Weighted cluster bounds for the Hubbard model with exchange on the Kekulé honeycomb lattice at n = 1

Spin-½ electrons move on an infinite two-dimensional lattice with sites A, B, C, D, E and F in each cell. Each cell's bonds, with the far end's cell offset in brackets, are of two types:
  α (in hexagons): A–B, A–F, B–C, C–D, D–E, E–F, with t = 1, J = 2
  β (between hexagons): A–D(1,0), B–E(0,1), F–C(1,−1), with t = 0.7, J = 0.98
Each site has three bonds.

  H = Σ_bonds [−t T_ij + J S_i·S_j] + Σ_sites (U/2) q_i²,

with T_ij = Σ_σ (c†_iσ c_jσ + h.c.), q_i = n_i − 1 and S_i the spin at i. Here U = 4. There is n = 1 electron per site, and e is the ground-state energy per site. How well do clusters of 2 to 8 sites bound e from below?

Bounds are rounded outwards (lower ones down, upper ones up), and levels are rounded down unless marked “about”. Unless stated otherwise, gaps and percentages come from the printed numbers.

Single bonds. Sharing each site's terms equally among its bonds writes H as a sum of two-site operators h.
  α, 6 per cell: h = −T_12 + 2 S_1·S_2 + (2/3)(q_1² + q_2²). Its covalent and even ionic singlets form [[−1.5, −2], [−2, 4/3]]. With N = 0 to 4 electrons the lowest levels are 4/3, −1/3, −1/12 − (1/12)√865 ≥ −2.5343, −1/3 and 4/3.
  β, 3 per cell: h = −0.7 T_12 + 0.98 S_1·S_2 + (2/3)(q_1² + q_2²). Its covalent and even ionic singlets form [[−0.735, −1.4], [−1.4, 4/3]]. The levels are 4/3, −1/30, −1.4414, −1/30 and 4/3.
The minima add, so e ≥ [6 × (−2.5343) + 3 × (−1.4414)]/6 = −3.2550.

Upper bounds come from trial states. Uncorrelated sites, filled at random so as to minimize just the on-site terms, have energy 0. A Hartree–Fock state (local spins up to 0.42, hardly any net spin) gives e ≤ −1.0773. Separate strips holding 8/9 of the bonds, in matrix-product states of bond dimension 120, give e ≤ −1.3833. A gap is the distance from a lower bound to −1.3833, relative to the energy 1.3833 gained over the uncorrelated sites.

Anderson's clusters. Averaging a ground state over the lattice's symmetries keeps its energy and gives equivalent terms equal means. All sites are equivalent. So if a cluster operator h has the same total coefficient, for each type of term, as one cell of H, then 6e = ⟨h⟩, which is at least the lowest level λ of h over all sectors of particle number and Sᶻ. Particle–hole symmetry makes a chemical potential unnecessary. A cluster's means refer to the lowest state of h, or to a mixture if there are several. The table gives the lower bound on e when each total is shared equally, and when the shares are optimized. Sites are named by position, so B10 is site B of cell (1,0).
row | sites | shape | bonds | largest sector | equal weights | optimized | gap | seconds
(a) | A00 B00 E01 | path | 1α 1β | 9 | −2.5966 | −2.4716 | 79% | <0.1
(b) | A00 B00 C00 E01 | star | 2α 1β | 36 | −1.7616 | −1.5956 | 15% | <0.1
(c) | A00 B00 C00 D00 E01 | tree | 3α 1β | 100 | −1.8949 | −1.5894 | 15% | 0.2
(d) | A00 B00 E01 F01 C10 D10 | 6-ring | 3α 3β | 400 | −2.4407 | −2.4407 | 76% | <0.1
(e) | A00 B00 C00 D01 E01 F01 | tree | 4α 1β | 400 | −1.7043 | −1.5822 | 14% | 0.2
(f) | A00 B00 C00 D00 E00 F00 E01 | 6-ring, one dangling site | 6α 1β | 1225 | −1.8024 | −1.5534 | 12% | 1
(g) | A00 B00 C00 D00 D01 E01 F01 | tree | 5α 1β | 1225 | −1.7669 | −1.5632 | 13% | 1
(h) | A00 B00 C00 D00 E00 F00 D01 E01 | 6-ring, two dangling sites | 7α 1β | 4900 | −1.7818 | −1.5513 | 12% | 10
(i) | A00 B00 C00 F00 D01 E01 F01 D10 | tree | 5α 2β | 4900 | −1.7520 | −1.5433 | 12% | 9
With equal weights (c), (d), (f), (g), (h) and (i) each lose to some smaller cluster. Optimized, (b) with 4 sites beats every equal-weight row. At equal size, optimized (e) beats (d) and (i) beats (h) despite having fewer bonds.

Number the sites as listed, from 1. Row (a) has bonds α 12, β 23. Its optimized weights round to
  h = −6 T_12 − 2.1 T_23 + 12 S_1·S_2 + 2.94 S_2·S_3 + 0.02 q_1² + 12.09 q_2² − 0.11 q_3².
With 0, 1, 2, … electrons the lowest levels are about 12.00, −2.82, −14.827, −14.830, −14.827, −2.82, 12.00. The proved minimum gives e ≥ −14.8300/6 ≥ −2.4717. A separate certificate, not shown, has less rounded coefficients, and its own minimum over all particle numbers gives −2.4716.

Row (c) has bonds α 12 23 34, β 25. Its optimized weights round to
  h = −2.74 T_12 − 3.03 T_23 − 0.23 T_34 − 2.1 T_25 + 5.78 S_1·S_2 + 5.88 S_2·S_3 + 0.34 S_3·S_4 + 2.94 S_2·S_5 − 0.92 q_1² + 12.76 q_2² + 0.67 q_3² − 0.2 q_4² − 0.31 q_5².
The levels are about 12.00, −2.24, −9.01, −9.47, −9.534, −9.536, −9.534, −9.47, −9.01, −2.24, 12.00. The proved minimum gives e ≥ −9.5361/6 ≥ −1.5894.

Row (e) has bonds α 12 23 45 56, β 25. Its optimized weights round to
  h = −6(T_12 + T_23 + T_45 + T_56)/4 − 2.1 T_25 + 12(S_1·S_2 + S_2·S_3 + S_4·S_5 + S_5·S_6)/4 + 2.94 S_2·S_5 − 2.07(q_1² + q_3² + q_4² + q_6²)/4 + 14.07(q_2² + q_5²)/2.
The levels are about 12.00, 2.42, −6.24, −7.39, −9.489, −9.42, −9.493, −9.42, −9.489, −7.39, −6.24, 2.42, 12.00. The proved minimum gives e ≥ −9.4933/6 ≥ −1.5823. A separate certificate with less rounded coefficients gives −1.5822.

Row (f) has bonds α 12 16 23 34 45 56, β 27. In its certificate, h is the sum over rows of the coefficient times the average of the operators.
operators | equal share | mean at equal shares (uncertified) | optimized coefficient, rounded
T_ij on α bonds, total −6:
  T_12, T_23 | 1/3 | 0.41 | −5.15
  T_16, T_34 | 1/3 | 0.94 | −0.66
  T_45, T_56 | 1/3 | 0.73 | −0.19
q_i², total 12:
  q_1², q_3² | 2/7 | 0.11 | 0.81
  q_2² | 1/7 | 0.23 | 11.86
  q_4², q_6² | 2/7 | 0.13 | 0.08
  q_5² | 1/7 | 0.11 | −0.24
  q_7² | 1/7 | 0.20 | −0.51
S_i·S_j on α bonds, total 12:
  S_1·S_2, S_2·S_3 | 1/3 | −0.14 | 8.87
  S_1·S_6, S_3·S_4 | 1/3 | −0.47 | 1.93
  S_4·S_5, S_5·S_6 | 1/3 | −0.33 | 1.2
The terms that leave no choice add −2.1 T_27 + 2.94 S_2·S_7.
The levels are about 12.00, −1.22, −7.04, −8.01, −8.68, −8.93, −9.322, −9.320, −9.322, −8.93, −8.68, −8.01, −7.04, −1.22, 12.00. The proved minimum gives e ≥ −9.3220/6 ≥ −1.5537. A separate certificate with less rounded coefficients gives −1.5534. Equal weights let ⟨T_16⟩ exceed ⟨T_12⟩ by 0.53, and the optimum brings both to about 0.77.

Reweighting (f) gains 0.2490, or 59% of its gap at equal weights. By the unrounded bounds of separate runs, reweighting only S_i·S_j gives 53% of that gain, only q_i² gives 18% and only T_ij gives 17%. Reweighting all but S_i·S_j gives 84%, all but q_i² gives 73% and all but T_ij gives 71%.

The gap 0.1701 of (f) splits among the terms of H by the difference of their uncertified means:
term | coefficient per site | mean in the bound | in the best trial state | part of the gap
T_ij on α bonds | −1 | 0.7730 | 0.7567 | 0.016
T_ij on β bonds | −0.35 | 0.6455 | 0.1565 | 0.171
q_i² | 2 | 0.1358 | 0.1152 | −0.041
S_i·S_j on α bonds | 2 | −0.3485 | −0.3882 | −0.079
S_i·S_j on β bonds | 0.49 | −0.2635 | −0.0525 | 0.103

Result: −1.5433 ≤ e ≤ −1.3833, a gap of 12%. The lower bound comes from row (i), by a separate certificate that is not shown. The best mean-field energy found, −1.0773, is too high by 0.3060 to 0.4660.